Dicke model of 5 qubits

N = 5 qubits with Pauli matrices X, Y, Z couple to an untruncated mode through q = a + a† and y = ΣXᵢ/√N. In units of a's quantum,
H = a†a + 0.75ΣZᵢ + 0.3qy.
Enclose the ground energy E over all spin sectors, and ⟨q²⟩.

Bounds and percentage ranges are rounded outwards (lower ends down, upper ends up). Gaps and percentage errors come from the printed numbers.

With |A|² = A†A, a†a = |a − a†|²/4 + q²/4 − 1/2, so the commuting coordinates x = (q, y) have the potential xᵀKx/4, with K = [1, 0.6; 0.6, 0]. The qubits' splitting is Δ = 1.5. If their total spin were an oscillator (Holstein–Primakoff), the squared frequencies would be the eigenvalues of diag(1, 1.5)(K + diag(0, 1.5)), so z² − 3.25z + 1.71 = 0 and z ≈ 0.660, 2.59. The unrounded roots estimate E as (Σ√z − 2.5)/2 − 3.75 ≈ −3.789077. A product state with ⟨X⟩ = 0, and each mode in its best Gaussian state, gives E ≤ −3.75000. Ritz's method on 486 permutation-symmetric states about it gives E ≤ −3.78855, a gain of C ≈ 0.0386.

From below, subtract |A|²/4 for one operator A on each mode and each qubit, as if the ground state were a Gaussian in x.
For a: A = (a − a†) + 0.953q + 0.248y. Its commutator leaves (0.953 − 1)/2 = −0.0235.
For a qubit: A = −icY + 1.235(X − y/√5) + (0.301q + 1.209y)/√5. Its own X has the weight 1.235 + (1.209 − 1.235)/5 = 1.2298, so c = 1.5/1.2298 ≈ 1.21971 makes the commutator supply 0.75Z. In the sum over the group, Σ(X − y/√N)² = N − y² and its cross terms cancel, so the group costs 5(c² + 1.235²)/4 ≤ 3.76615.
Let W's rows be the linear forms in x that end each A. What is left of K is
K + diag(0, 1.235²) − WᵀW = [0.00119, −0.000253; −0.000253, 0.00204].
That is positive semidefinite, with the nonzero pivots 0.0012, 0.0020, so E ≥ −0.0235 − 3.76615 = −3.78965.

With more digits, and with parts of W left out:
restriction | lower bound | gap/C | time
no x in the mode's A (adiabatic) | −4.251 | 12 | 10 ms
W diagonal | −4.095 | 7.9 | 10 ms
no q in the qubits' A | −3.845 | 1.5 | 9 ms
no y in the mode's A | −3.814 | 0.66 | 8 ms
no restriction | −3.78874 | 0.0049 | 8 ms
The oscillator estimate is too low by 0.87% to 1.4% of C.

Re-optimized squares give H + 0.01q² ≥ −3.77767 and H − 0.01q² ≥ −3.80009. Subtracting E ≤ −3.78855 and dividing shows 1.088 ≤ ⟨q²⟩ ≤ 1.154 in the ground state, where a's vacuum has 1.

With one thing changed, and C taken afresh in each row:
change | product state's energy (⟨X⟩ = 0) | oscillator estimate | E | gap/C
mode–qubit couplings × 0.25 | −3.7500000 | −3.7522605 | [−3.7522598, −3.7522590] | 3.5e-4
× 0.5 | −3.7500000 | −3.7591729 | [−3.7591559, −3.7591472] | 9.5e-4
× 0.75 | −3.750000 | −3.771163 | [−3.771069, −3.771019] | 0.0024
× 1.5 | −3.7500 | −3.8506 | [−3.8477, −3.8460] | 0.018
× 2 | −3.750 | −4.019 | [−3.971, −3.956] | 0.073
each N × 4 | −15.000000 | −15.039077 | [−15.038990, −15.038940] | 0.0013
each N × 20 | −75.000000 | −75.039077 | [−75.039060, −75.039049] | 2.8e-4